The 4sσ level of NaLi¹³⁺ at R = 2 bohr

An electron in ℝ³ has H = −½Δ − 11/r_A − 3/r_B in atomic units, with A and B fixed 2 apart. In ξ = (r_A+r_B)/2 and η = (r_B−r_A)/2, 4sσ has axial angular momentum m = 0, 3 nodes in ξ and no node in η. We enclose the 4sσ eigenvalue E.

Bounds are rounded outwards (lower ones down, upper ones up). Gaps and percentages come from the printed numbers, unless stated otherwise.

At R = 0 the level is the 4s state of charge 14, at −49/8. At large R, 4sσ becomes A's n = 4 parabolic state with n₁ = 3, n₂ = 0, at −121/32.

With E = −(1/2)p², 2r_Ar_B(H−E) splits into
X = −∂(ξ²−1)∂ + p²(ξ²−1) − 28ξ on ξ > 1 and Y = −∂(1−η²)∂ + p²(1−η²) − 16η on |η| < 1.
Let α be X's fourth eigenvalue, and β Y's lowest. Both grow with p, and they cancel at the p of 4sσ. So any p and λ with α ≥ λ ≥ −β prove E ≥ −(1/2)p², and the reverse inequalities prove the reverse.

For a lower bound take p = 3.05 and λ = 8.6, and put ν = 28/2p = 280/61 and x = 6.1(ξ−1). Expand in Laguerre functions, f = e^(−x/2) Σ cₖLₖ(x). X is the diagonal 12.2(k+1/2) − ν(ν−1) − 28, plus D†D with D = x d/dx + x/2 − 219/61. D†D is a sum of squares that link neighbouring k. Dropping the squares that reach k ≥ 5 can only lower X − 8.6. It leaves a diagonal tail ≥ 14.0 and this form, exact in the proof and rounded here:
−46.98c₀² − 34.78c₁² − 22.58c₂² − 10.38c₃² + 1.821c₄² + (3.590c₀ + c₁)² + (2.590c₁ + 2c₂)² + (1.590c₂ + 3c₃)² + (0.5902c₃ + 4c₄)².
Gaussian elimination, here and below on the exact form, gives the pivots −34.1 (c₀), −26.7 (c₁), −15.0 (c₂), 0.481 (c₃), 6.25 (c₄). Each negative one counts an eigenvalue under λ, and with 3 negative pivots, α ≥ 8.6.

On series Σ (2l+1)uₗPₗ(η) of Legendre polynomials, Y + 8.6 has the form Σ [(2l+1)(l²+l−7.4)uₗ² + 16(l+1)(uₗ−uₗ₊₁)² + 9.3025(l+1)(l+2)(uₗ−uₗ₊₂)²/(2l+3)]. Dropping the squares that reach l ≥ 6 leaves a tail ≥ 34.6 and this symmetric 6×6 band matrix:
l | diagonal | to l+1 | to l+2 | pivot
0 | 14.80 | −16 | −6.202 | 14.8
1 | 42.96 | −32 | −11.16 | 25.7
2 | 95.15 | −48 | −15.95 | 34.2
3 | 176.0 | −64 | −20.67 | 48.2
4 | 273.3 | −80 | – | 81.8
5 | 349.3 | – | – | 163
With no negative pivot, β ≥ −8.6 and E ≥ −(1/2)(3.05)² ≥ −4.652.

For an upper bound keep every square, but set the coefficients with k ≥ 5 or l ≥ 6 to zero, which can only raise α and β. At p = 3.03, λ = 8.4 and ν = 1400/303, X − 8.4 gives
−47.07c₀² − 34.95c₁² − 22.83c₂² − 10.71c₃² + 1.412c₄² + (3.620c₀ + c₁)² + (2.620c₁ + 2c₂)² + (1.620c₂ + 3c₃)² + (0.6205c₃ + 4c₄)² + (−0.3795c₄)²,
with pivots −34.0 (c₀), −26.7 (c₁), −15.2 (c₂), 0.234 (c₃), −8.73 (c₄), so α < 8.4. Y + 8.4 gives Σ [(2l+1)(l²+l−7.6)uₗ² + 16(l+1)(uₗ−uₗ₊₁)² + 9.1809(l+1)(l+2)(uₗ−uₗ₊₂)²/(2l+3)], which is about −11 at (u₀, u₁, u₂, u₃, u₄, u₅) = (14, 11, 6, 3, 1, 0). So β < −8.4 and E < −4.590.

Keeping N Laguerre and L Legendre terms, and tuning p, gives these bounds on E. The spreads are the distances between the two bounds on α, and on β, at the true p.
N | L | α spread | β spread | lower | upper | gap/(−E) | time
0 | 0 | – | – | −7.36 | none | – | 4 ms
5 | 2 | 0.003 | 11 | −5.49 | −4.04 | 31% | 9 ms
5 | 4 | 0.003 | 2 | −4.84 | −4.57 | 5.8% | 10 ms
5 | 6 | 0.003 | 0.06 | −4.6224 | −4.6150 | 0.16% | 7 ms
5 | 8 | 0.003 | 0.0004 | −4.61611 | −4.61573 | 0.0082% | 7 ms
6 | 10 | 8×10⁻⁵ | 8×10⁻⁷ | −4.615951 | −4.615940 | 0.00024% | 9 ms
8 | 10 | 3×10⁻⁷ | 8×10⁻⁷ | −4.61594580 | −4.61594566 | 3.0×10⁻⁶% | 10 ms
The first row, with no squares, solves 14p + 14/p − 196/p² = 44. With long cuts but one whole group of squares omitted, the bound is −5.96 without D†D (29% too low), −4.97 without 16(1−η) (7.7% too low) and −4.95 without p²(1−η²) (7.2% too low).

Uncertified, the eigenfunctions of X and Y for 4sσ have ⟨ξ⟩ = 1.994, ⟨ξ²⟩ = 4.758, ⟨η⟩ = 0.870 and ⟨η²⟩ = 0.774. So ⟨1/r_A⟩ = (1.994 + 0.870)/(4.758 − 0.774) = 0.719, ⟨1/r_B⟩ = (1.994 − 0.870)/(4.758 − 0.774) = 0.282. Their unrounded values give ⟨−½Δ⟩ = 4.14 and, by the virial theorem, dE/dR = 0.24.

Changing the number of η nodes from 0, cuts that reach a gap of 0.01% before rounding give:
level | ξ, η nodes | p | N | L | E
4sσ | 3, 0 | 3.0 | 5 | 8 | [−4.6162, −4.6157]
5pσ | 3, 1 | 2.5 | 6 | 9 | [−3.2488, −3.2487]
6dσ | 3, 2 | 2.3 | 6 | 9 | [−2.5390, −2.5388]
7fσ | 3, 3 | 2.1 | 7 | 9 | [−2.1521, −2.1519]
8gσ | 3, 4 | 1.9 | 7 | 10 | [−1.7455, −1.7452]